H in a slab of width 4 and in a magnetic field of 1.5: a lower bound from the local energy, built term by term

An electron moves at distance r from a nucleus of charge 1 fixed at the origin. A magnetic field of strength 1.5 is parallel to z. In the symmetric gauge, and with spin left out, it adds 1.5²/8 times the squared distance from the axis. A hard wall confines it to −2 ≤ z ≤ 2. E is the lowest level with angular momentum 0 about the z axis. In atomic units
  H = −∇²/2 + V, with V = 9(r² − z²)/32 − 1/r.
A large variational calculation gives E ≈ −0.12339 (computed). The task is to prove a lower bound without a basis set.

The configurations are |z| ≤ r with −2 ≤ z ≤ 2. The lowest state is unique and has no nodes, so it is a function of r and z that is even in z. With Δ = ∇²,
  |∇r|² = 1, |∇z|² = 1, ∇r·∇z = z/r, Δr = 2/r, Δz = 0.

The local energy of φ = exp(−S) is
  W = Hφ/φ = V + ΔS/2 − |∇S|²/2.
For any state ψ of this form, integration by parts gives ⟨ψ|H − W|ψ⟩ = ∫|∇ψ − ψ∇φ/φ|²/2 ≥ 0, so E ≥ inf W (Barta's inequality). Here S must be finite inside the region. It may have cusps, but no kink across a surface, which would add a delta function to W. W is concave in the coefficients of S, so optimizing them is a convex problem with one constraint for each configuration, and only a few constraints are active. Adding a multiple of f to S changes W at the rate Δf/2 − ∇S·∇f. It can raise the best bound by at most its coefficient times the sum of these rates, weighted by the active constraints' Lagrange multipliers. Limits are for ε → 0⁺. Where W diverges, the constraint is that its leading coefficient is not negative, and the rates are those of that coefficient. The rates use the printed coefficients. Multipliers and optimized values are only computed. The multipliers add up to 1, apart from those where W diverges, and negligible ones are left out. “Proved” means that W ≥ the bound, with its denominators cleared, was verified rigorously for all configurations by Bernstein subdivision. Proved bounds are rounded down, and the gaps and their percentages come from the bounds and E as printed.

Start with S = αr + β ln(4 − z²), for which
  W = (α − 1)/r + 9(r² − z²)/32 − α²/2 − β/(4 − z²) + 2αβz²/(r(4 − z²)) − 2(β² + β)z²/(4 − z²)².
With β = 0 and α = 1, E ≥ −0.5 is proved, which leaves a gap of 0.38 to the computed E.
At the optimum, the active constraints are:
  (1) r = 1, z = 1 (along +z): W = −α²/2 + 2αβ/3 − 2β²/9 + α − 5β/9 − 1, multiplier 1
  (2) r = 2, z = 2 − ε (at the wall, along +z): ε²W → −β²/2 − β/2, multiplier 0.22
Constraint (1) lies on r = z, where
  W = (α − 1)/z − β/(4 − z²) − 2βz²/(4 − z²)² − (α − 2βz/(4 − z²))²/2.

Each new term comes from a scan of simple ones, with constants sized from the variational wave function. Every candidate in turn is added, with all the coefficients roughly optimized, and one is picked by how much of the gap it closes, with a penalty for a long Δf. The other candidates shown are sampled afterwards, favouring those that gain, but leaving out any that beat it or nearly tie. Pairs of the candidates shown are tried too, though some may be skipped. A pair is kept only if it looks clearly better than those tried that include the term picked and have no tiny coefficient. The search also tries dropping a term that it added earlier, or changing any constant in it. These tries are reported only when they are adopted.

Round 1. About 40 candidates are tried for a term γf, including these:
  f = ln(2 + r² − z²), Δf = 8/(2 + r² − z²)².
  f = ln(0.3 + r²), Δf = 6/(0.3 + r²) − 4r²/(0.3 + r²)².
  f = r² − z², Δf = 4.
  f = ln(0.3 + r), Δf = 2/(r(0.3 + r)) − 1/(0.3 + r)².
  f = z⁴, Δf = 12z².
  f = ln(0.3 + r + z) + ln(0.3 + r − z), Δf = 2/(r(0.3 + r + z)) − 2/(0.3 + r + z)² − 2z/(r(0.3 + r + z)²) + 2/(r(0.3 + r − z)) − 2/(0.3 + r − z)² + 2z/(r(0.3 + r − z)²).
With all the coefficients optimized again:
  f | rates at (1), (2) | weighted sum | best γ | bound
  ln(2 + r² − z²) | 1, 0 | 1 | 0.40 | −0.28
  ln(0.3 + r²) | −0.41, 0 | −0.41 | no gain (meaning under about 1% of what is left to gain)
  r² − z² | 2, 0 | 2 | 0.20 | −0.21
  ln(0.3 + r) | −0.30, 0 | −0.3 | no gain
  z⁴ | 2, 0 | 2 | no gain
  ln(0.3 + r + z) + ln(0.3 + r − z) | 2.5, 0 | 2.5 | 0.060 | −0.43
Keep r² − z², so that S = αr + β ln(4 − z²) + γ(r² − z²).
With γ = 0.2, β = −0.36 and α = 1, E ≥ −0.209 is proved, which leaves a gap of 0.086.
At the optimum, the active constraints are:
  (1) r = 1.01, z = 0.01 (at 89° to +z): multiplier 0.7
  (2) r = 1.35, z = 1.35 (along +z): multiplier 0.3
  (3) r = ε, z = 0 (at the origin, at 90° to +z): εW → α − 1, multiplier 0.51

Round 2. About 40 candidates are tried for a term δf, including these:
  f = z²/r, Δf = 2/r − 4z²/r³.
  f = z², Δf = 2.
  f = ln(0.3 + z²), Δf = 2/(0.3 + z²) − 4z²/(0.3 + z²)².
  f = ln(1 + r²), Δf = 6/(1 + r²) − 4r²/(1 + r²)².
With all the coefficients optimized again:
  f | rates at (1), (2), (3) | weighted sum | best δ | bound
  z²/r | 0.99, −2.2, 1 | 0.54 | no gain
  z² | 1.0, −2.9, 0 | −0.17 | −0.091 | −0.199
  ln(0.3 + z²) | 3.3, −2.2, 0 | 1.7 | 0.0035 | −0.203
  ln(1 + r²) | −0.42, −0.78, 0 | −0.53 | −0.083 | −0.169
Keep ln(1 + r²), so that S = αr + β ln(4 − z²) + γ(r² − z²) + δ ln(1 + r²).
With δ = −0.08, γ = 0.245, β = −0.54 and α = 1, E ≥ −0.17 is proved, which leaves a gap of 0.047.
At the optimum, the active constraints are:
  (1) r = 1.26, z = 0 (at 90° to +z): multiplier 0.43
  (2) r = 0.4, z = 0 (at 90° to +z): multiplier 0.37
  (3) r = 1.44, z = 1.44 (along +z): multiplier 0.2
  (4) r = ε, z = 0 (at the origin, at 90° to +z): εW → α − 1, multiplier 0.036
Constraint (1) lies on z = 0, where
  W = (α − 1)/r + 2γ − β/4 + 9r²/32 + 3δ/(1 + r²) − 2δr²/(1 + r²)² − (α + 2γr + 2δr/(1 + r²))²/2.

Round 3. About 35 candidates are tried for a term ηf, including these:
  f = ln(3 + r²), Δf = 6/(3 + r²) − 4r²/(3 + r²)².
  f = ln(1 + r² − z²), Δf = 4/(1 + r² − z²)².
  f = z⁴/(0.3 + r)², Δf = 12z²/(0.3 + r)² − 20z⁴/(r(0.3 + r)³) + 6z⁴/(0.3 + r)⁴.
  f = (r² − z²)/(3 + r²), Δf = 4/(3 + r²) − 14r²/(3 + r²)² + 14z²/(3 + r²)² + 8r⁴/(3 + r²)³ − 8r²z²/(3 + r²)³.
  f = (r² − z²)/(0.3 + r²), Δf = 4/(0.3 + r²) − 14r²/(0.3 + r²)² + 14z²/(0.3 + r²)² + 8r⁴/(0.3 + r²)³ − 8r²z²/(0.3 + r²)³.
  f = z²/(1 + r²), Δf = 2/(1 + r²) − 14z²/(1 + r²)² + 8r²z²/(1 + r²)³.
With all the coefficients optimized again:
  f | rates at (1), (2), (3), (4) | weighted sum | best η | bound
  ln(3 + r²) | −0.34, 0.63, −0.55, 0 | −0.023 | −0.16 | −0.166
  ln(1 + r² − z²) | −1.2, 0.70, 2, 0 | 0.14 | 0.010 | −0.168
  z⁴/(0.3 + r)² | 0, 0, −4.2, 0 | −0.84 | −0.021 | −0.155
  (r² − z²)/(3 + r²) | −0.54, 0.25, 0.39, 0 | −0.062 | −0.11 | −0.165
  (r² − z²)/(0.3 + r²) | −0.89, −1.2, 0.84, 0 | −0.66 | −0.012 | −0.163
  z²/(1 + r²) | 0.39, 0.86, −1.1, 0 | 0.27 | 0.057 | −0.159
Keep z⁴/(0.3 + r)², so that S = αr + β ln(4 − z²) + γ(r² − z²) + δ ln(1 + r²) + ηz⁴/(0.3 + r)².
With η = −0.02, δ = −0.08, γ = 0.245, β = −0.59 and α = 1, E ≥ −0.157 is proved, which leaves a gap of 0.034.
At the optimum, the active constraints are:
  (1) r = 1.58, z = 1.13 (at 44° to +z): multiplier 0.53
  (2) r = 0.44, z = 0.01 (at 89° to +z): multiplier 0.42
  (3) r = 1.2, z = 0.3 (at 76° to +z): multiplier 0.05
  (4) r = ε, z = 0 (at the origin, at 90° to +z): εW → α − 1, multiplier 0.097

Round 4. Try other constants in the term ln(1 + r²), written as ln(k + r²):
  k = 0.2: −0.178
  k = 0.5: −0.165
  k = 3: −0.147
  k = 5: −0.154
Keep k = 3, so that S = αr + β ln(4 − z²) + γ(r² − z²) + δ ln(3 + r²) + ηz⁴/(0.3 + r)².
With η = −0.04, δ = −0.33, γ = 0.29, β = −0.82 and α = 1, E ≥ −0.149 is proved, which leaves a gap of 0.026.
At the optimum, the active constraints are:
  (1) r = 0.74, z = 0.26 (at 69° to +z): multiplier 0.8
  (2) r = 1.89, z = 1.4 (at 42° to +z): multiplier 0.2
  (3) r = ε, z = 0 (at the origin, at 90° to +z): εW → α − 1, multiplier 0.25

Round 5. About 35 candidates are tried for a term ζf, including these:
  f = z⁴/(1 + r)², Δf = 12z²/(1 + r)² − 20z⁴/(r(1 + r)³) + 6z⁴/(1 + r)⁴.
  f = ln(1 + r + z) + ln(1 + r − z), Δf = 4(1 + 2r + r² + z²)/(r(1 + r + z)²(1 + r − z)²).
  f = z⁴.
  f = ln(0.3 + r² − z²), Δf = 120/(3 + 10r² − 10z²)².
With all the coefficients optimized again:
  f | rates at (1), (2), (3) | weighted sum | best ζ | bound
  z⁴/(1 + r)² | 0.12, −0.78, 0 | −0.06 | −0.19 | −0.1379
  ln(1 + r + z) + ln(1 + r − z) | −0.47, −0.91, 2 | −0.058 | −0.044 | −0.1457
  z⁴ | 0.38, −6.4, 0 | −0.98 | −0.012 | −0.1423
  ln(0.3 + r² − z²) | −1.2, −1.6, 0 | −1.3 | −0.0088 | −0.1408
Keep z⁴/(1 + r)², so that S = αr + β ln(4 − z²) + γ(r² − z²) + δ ln(3 + r²) + ηz⁴/(0.3 + r)² + ζz⁴/(1 + r)².
With ζ = −0.19, η = 0.043, δ = −0.36, γ = 0.29, β = −0.89 and α = 1, E ≥ −0.1385 is proved, which leaves a gap of 0.015.

In all, S = r − 0.89 ln(4 − z²) + 0.29(r² − z²) − 0.36 ln(3 + r²) + 0.043z⁴/(0.3 + r)² − 0.19z⁴/(1 + r)²
gives E ≥ −0.1385. The gap is 4.0% of the first one. Optimized, all the terms give −0.1379, and leaving out one that was added earlier would give:
  without r² − z²: −0.35
  without ln(3 + r²): −0.194
  without z⁴/(0.3 + r)²: −0.1421